Bazley's bounds for two electrons on a 4-sphere

Two electrons on the surface of a 4-sphere in ℝ⁵ have H = −½(∇₁² + ∇₂²) + V, with V = 10/r along the chord r, for unit radius. For a radius of 10 bohr the energy is E/100 hartree. E is the third level of symmetry ¹Fᵉ, whose states are functions of r times (ζ₁z₂ − ζ₂z₁)(ζ₁² − ζ₂²), with ζ = x + iy.

Bounds are rounded outwards (lower ones down, upper ones up). Gaps and other percentages come from the printed numbers.

Write the state as f(r) times the free state with orbital momenta 1 and 3. On f, H = 11 + K + V, and means ⟨…⟩ have the weight r⁷(4 − r²)³ on [0, 2]. Here Krᵏ = ¼k(k + 14) rᵏ − k(k + 6) rᵏ⁻², so Kr² = −16 + 8r² and Kr⁴ = −40r² + 18r⁴. ⟨Krᵏ⟩ = 0 and ⟨r⟩ = 1792/1287 give ⟨r²⟩ = 2, ⟨r³⟩ = 7168/2431, ⟨r⁴⟩ = 40/9, ⟨r⁵⟩ = 28672/4199, ⟨r⁶⟩ = 32/3, ⟨r⁷⟩ = 16384/969, ⟨r⁸⟩ = 896/33 and ⟨r⁹⟩ = 327680/7429.

K has eigenfunctions f₀ = 1, f₁ = 1 − (1/2)r² and f₂ = 1 − (9/8)r² + (9/32)r⁴, at 0, 8 and 18, and ⟨f₁²⟩ = ⟨1 − r² + (1/4)r⁴⟩ = 1 − 2 + 10/9 = 1/9 and ⟨f₂²⟩ = ⟨1 − (9/4)r² + (117/64)r⁴ − (81/128)r⁶ + (81/1024)r⁸⟩ = 1 − 9/2 + 65/8 − 27/4 + 189/88 = 1/44. If P projects on the first n, Schwarz's inequality gives Bazley's V ≥ P(PV⁻¹P)⁻¹P. K plus this smaller operator is an n × n matrix with all other levels untouched, so its levels are lower bounds. V⁻¹ = r/10 needs
⟨f₀|r|f₀⟩ = ⟨r⟩ = 1792/1287
⟨f₀|r|f₁⟩ = ⟨r − (1/2)r³⟩ = 1792/1287 − 3584/2431 = −1792/21879
⟨f₁|r|f₁⟩ = ⟨r − r³ + (1/4)r⁵⟩ = 1792/1287 − 7168/2431 + 7168/4199 = 62720/415701
⟨f₀|r|f₂⟩ = ⟨r − (9/8)r³ + (9/32)r⁵⟩ = 1792/1287 − 8064/2431 + 8064/4199 = −1792/415701
⟨f₁|r|f₂⟩ = ⟨r − (13/8)r³ + (27/32)r⁵ − (9/64)r⁷⟩ = 1792/1287 − 896/187 + 24192/4199 − 768/323 = −6400/415701
⟨f₂|r|f₂⟩ = ⟨r − (9/4)r³ + (117/64)r⁵ − (81/128)r⁷ + (81/1024)r⁹⟩ = 1792/1287 − 16128/2431 + 4032/323 − 3456/323 + 25920/7429 = 290560/9561123.
Normalized, V⁻¹ ≈ [[0.1392, −0.02457, −0.002859], [−0.02457, 0.1358, −0.03064], [−0.002859, −0.03064, 0.1337]], which is inverted before rounding.
For n = 3, inverting and adding K gives [[7.450, 1.459, 0.494], [1.459, 16.052, 1.876], [0.494, 1.876, 25.919]], with third eigenvalue 26.294 < 30, so E − 11 ≥ 26.293.

Rayleigh–Ritz in the same functions gives upper bounds. Here are the bounds on E − 11, with gaps relative to V's shift of this level, about 8.54.
n | lower | upper | gap
3 | 26.293 | 27.207 | 11%
4 | 26.500 | 26.561 | 0.71%
8 | 26.5370 | 26.5382 | 0.014%
16 | 26.537949 | 26.537968 | 0.00022%
32 | 26.53796587 | 26.53796610 | 2.7×10⁻⁶%
The last step divides the gap by 0.00022/(2.7×10⁻⁶) ≈ 81 ≈ 2^6.3, and 96% of the rest is the lower bound's, measured from the middle of the final enclosure. Even functions miss the cusp f′(0)/f(0) = 10/7. Inner projections and Rayleigh–Ritz on 8 powers of r, odd ones included (30 ms), give 26.53796609112 ≤ E − 11 ≤ 26.53796609116. Altogether 37.53796609112 ≤ E ≤ 37.53796609116.